The octupole polarizability of a confined Coulomb centre, in two dimensions

One particle moves in the 2D continuum with H = −½∇² + V and V = −(1/2)/(r(1 − r)) for r < 1, with a hard wall at r = 1. The positive function ψ = 1 − r solves Hψ = Eψ with E = 0, and so is the ground state. For W = r³ cos 3φ, bound α = 2⟨Wψ|(H − E)⁻¹|Wψ⟩/⟨ψ|ψ⟩ from both sides, using only averages in ψ. Bounds are rounded outwards. Widths are taken from the printed bounds; other table entries, intermediate steps and diagnostics use unrounded values.

As an exception, percentages come from the printed numbers.

The density ψ² has ⟨r⁴⟩ = 1/14, ⟨r⁵⟩ = 1/21, ⟨r⁶⟩ = 1/30, ⟨r⁷⟩ = 4/165 and ⟨r⁸⟩ = 1/55. With u = rψ′/ψ, ⟨u²r⁴⟩ = 3/2, ⟨u²r⁵⟩ = 4/3 and ⟨u²r⁶⟩ = 6/5, and by parts ⟨2urᵏ⟩ = −(k + 2)⟨rᵏ⟩. The angular factor Y = cos 3φ has mean square 1/2, and −r²∇²Y = 9Y.

For a trial response Fψ, the energy above E is ½⟨|∇F|²⟩, so Hylleraas's principle reads α ≥ ⟨4FW − |∇F|²⟩. With F = f(r)Y this is (1/2)⟨4fr³ − f′² − 9f²/r²⟩. The best multiple of r³ gives Kirkwood's α ≥ (1/2)×(1/15)²/(9/7) = 7/4050 ≈ 0.001728. Adding r⁴ gives the matrix [9/7, 1; 1, 5/6] and source v = (1/15, 8/165), so f = 49r³/495 − 2r⁴/33 and α ≥ (1/2)×(299/81675) = 299/163350 ≈ 0.0018304.

From above, take any flow J that carries the induced charge, −∇·(ψ²J) = 2ψ²W. Then ⟨4FW − |∇F|²⟩ = ⟨|J|² − |J − ∇F|²⟩, so α ≤ ⟨|J|²⟩ (Thomson's principle), with no need for a gap. For J = aY r̂ + br∇Y, any a(r) fixes 9b = 2r⁴ + ra′ + (1 + 2u)a, and α ≤ (1/2)⟨a² + 9b²⟩. A purely angular flow gives α ≤ (2/9)⟨r⁸⟩ = 2/495 ≈ 0.004041. For a = cr², the bound is (1/18)[4/55 − 2×(1/3)c + Bc²], with B = 4×(3/2) − 18×(1/14) = 33/7. At c = 7/99 it is α ≤ 73/26730 ≈ 0.002732. Two terms have B = [33/7, 4; 4, 7/2] and the source 5v, so a = 13r²/33 − 8r³/21 and α ≤ 13/6930 ≈ 0.0018760.

With n terms on each side (powers 3, 4, 5, 6, … in f, and one lower in a):
n | ms | α ≥ | α ≤ | width/α
1 | 0.4 | 0.00172 | 0.00274 | 55%
2 | 0.7 | 0.001830 | 0.001876 | 2.5%
3 | 1 | 71/38610 | 71/38610 | 0

The bounds meet, so J = ∇F and α is exact. Kirkwood's value, 7/4050, is 6.0% too low. Read backwards with the last row, Unsöld's α ≤ 2⟨W²⟩/Δ limits the gap Δ from E to this channel's spectrum to at most 18.13.